Ground-state phase diagram of the Ising model on the rectangular lattice

The infinite rectangular lattice consists of the integer points (x, y), with metric R² = x² + 2y². Each site has a spin σ = ±1, and H = Σ J σᵢσⱼ − Σ h σᵢ, counting each pair once, with couplings labelled by symmetry class.

class | R² | example | pairs per site
1 | 1 | (0,0) to (1,0) | 1
2 | 2 | (0,0) to (0,1) | 1
8 | 11 | (0,0) to (3,1) | 2

Bound the ground-state energy per site, E₀, for all real J₁, J₂, J₈ and h.

With spatial averages M = ⟨σ⟩ and C = ⟨σᵢσⱼ⟩, the energy per site is E = −hM + J₁C₁ + J₂C₂ + 2J₈C₈. An inequality that holds in every state of a small cluster can be averaged over all the cluster's symmetry images. That makes it a linear constraint on these moments in any configuration, periodic or not. Below, a, b, c, … are the values on a cluster's sites, in order, and brackets give the classes of their pairs. A star marks the image under reversal of all spins.

On the pair a (0,0), b (3,1) [in class 8], L₁ = ⟨(1−a)(1−b)⟩ = 1 − 2M + C₈ ≥ 0.
On (0,0), (0,1) [in class 2], L₂ = ⟨(1−a)(1−b)⟩ = 1 − 2M + C₂ ≥ 0.
On (0,0), (1,0) [in class 1], L₃ = ⟨(1−a)(1−b)⟩ = 1 − 2M + C₁ ≥ 0.
On the 5-site cluster a (−1,1), b (0,1), c (0,0), d (1,0), e (2,0) [ab, cd, de in class 1; bc in 2; ea in 8], one of a = b, b = c, c = d, d = e, e ≠ a must fail. Their failure rates obey 3(1 − C₁)/2 + (1 − C₂)/2 + (1 + C₈)/2 ≥ 1, or L₄ = 3 − 3C₁ − C₂ + C₈ ≥ 0.
On a (0,0), b (1,0), c (2,0), d (−1,1), e (0,1) [ab, bc, de in 1; ea in 2; cd in 8], one of a = b, b = c, c = d, d = e, e ≠ a must fail. Their failure rates obey 3(1 − C₁)/2 + (1 − C₈)/2 + (1 + C₂)/2 ≥ 1, or L₅ = 3 − 3C₁ + C₂ − C₈ ≥ 0.
On a (0,0), b (0,1), c (3,0), d (2,0), e (1,0) [cd, de, ea in 1; ab in 2; bc in 8], one of a = b, b = c, c ≠ d, d ≠ e, e ≠ a must fail. Their failure rates obey (1 − C₂)/2 + (1 − C₈)/2 + 3(1 + C₁)/2 ≥ 1, or L₆ = 3 + 3C₁ − C₂ − C₈ ≥ 0.
On a (−1,0), b (0,0), c (1,0), d (0,1), e (1,1), f (2,1), add these lines, whose means follow the arrows:
  −(b + c + d + e) → −4M
  2(ab + ef) + bc + de → 6C₁
  bd + ce → 2C₂
  2af → 2C₈
  cd − be → 0, in a further class 3, with R² = 3
Over 2⁶ states the least sum is −6, so L₇ = 3 − 2M + 3C₁ + C₂ + C₈ ≥ 0.

These and their starred images, with the obvious 1 − C₂ ≥ 0 and 1 − C₈ ≥ 0, enclose a polytope with 12 vertices, listed here up to reversal. As E is linear, its least value at a vertex bounds E₀ from below.

vertex | k with Lₖ = 0 | M | C₁ | C₂ | C₈ | E
I | 1, 2, 3, 4, 5 | 1 | 1 | 1 | 1 | J₁ + J₂ + 2J₈ − h
II | 1, 1*, 2, 2*, 4, 5 | 0 | 1 | −1 | −1 | J₁ − J₂ − 2J₈
III | 1, 1*, 3, 3*, 6, 7, 7* | 0 | −1 | 1 | −1 | J₂ − J₁ − 2J₈
IV | 2, 2*, 3, 3*, 6, 7, 7* | 0 | −1 | −1 | 1 | 2J₈ − J₁ − J₂
V | 3, 6 | 1/3 | −1/3 | 1 | 1 | (3J₂ + 6J₈ − J₁ − h)/3
VI | 1, 1*, 4 | 0 | 1/3 | 1 | −1 | (J₁ + 3J₂ − 6J₈)/3
VII | 2, 2*, 5 | 0 | 1/3 | −1 | 1 | (J₁ − 3J₂ + 6J₈)/3
VIII | 1, 1*, 2, 2*, 7, 7* | 0 | −1/3 | −1 | −1 | (−J₁ − 3J₂ − 6J₈)/3
IX | 1, 2, 3, 7 | 1/4 | −1/2 | −1/2 | −1/2 | (−2J₁ − 2J₂ − 4J₈ − h)/4

Periodic structures realize these:
I: σ = +1 everywhere.
II: σ = −1 only where y ≡ 0 mod 2 (2-site cell).
III: σ = −1 only where x ≡ 0 mod 2 (2-site cell).
IV: σ = −1 only where x + y ≡ 0 mod 2 (2-site cell).
V: σ = −1 only where x ≡ 0 mod 3 (3-site cell).
VI: σ = −1 only where x ≡ 0, 1, 2 mod 6 (6-site cell).
VII: σ = −1 only where x + 3y ≡ 0, 1, 2 mod 6 (6-site cell).
VIII: σ = −1 only where 2x + 3y ≡ 0, 1, 2 mod 6 (6-site cell).
IX: σ = −1 only where x + 4y ≡ 0, 2, 5 mod 8 (8-site cell).

As all 12 are realized, the bound is always exact. A realized vertex is a ground state wherever no adjacent vertex (in brackets) is lower, for example:
VII: 2J₁ + 6J₂ ≥ 3h (I), 2J₁ + 6J₂ + 3h ≥ 0 (I*), J₁ ≥ 6J₈ (II), J₁ ≤ 0 (IV).
VIII: J₁ ≥ 0 (II), 3J₂ ≥ J₁ (III), 6J₈ ≥ J₁ (IV), 6J₂ + 12J₈ ≥ 2J₁ + 3h (IX), 6J₂ + 12J₈ + 3h ≥ 2J₁ (IX*).
IX: 2J₁ + 2J₂ + 4J₈ ≥ h (I), 6J₂ + h ≥ 2J₁ + 4J₈ (III), 12J₈ + h ≥ 2J₁ + 2J₂ (IV), 2J₁ + 3h ≥ 6J₂ + 12J₈ (VIII).

The last table starts from the box in which each moment has its own range, and admits the Lₖ by cluster size. It counts the region's vertices and those that a structure realizes. The searches whose results were kept took 0.05 s, with candidate clusters and inequalities already listed.

inequalities | vertices | realized | relative volume
none | 16 | 2 | 4.67
up to 2 sites | 9 | 5 | 1.17
up to 5 sites | 10 | 9 | 1.02
up to 6 sites | 12 | 12 | 1.00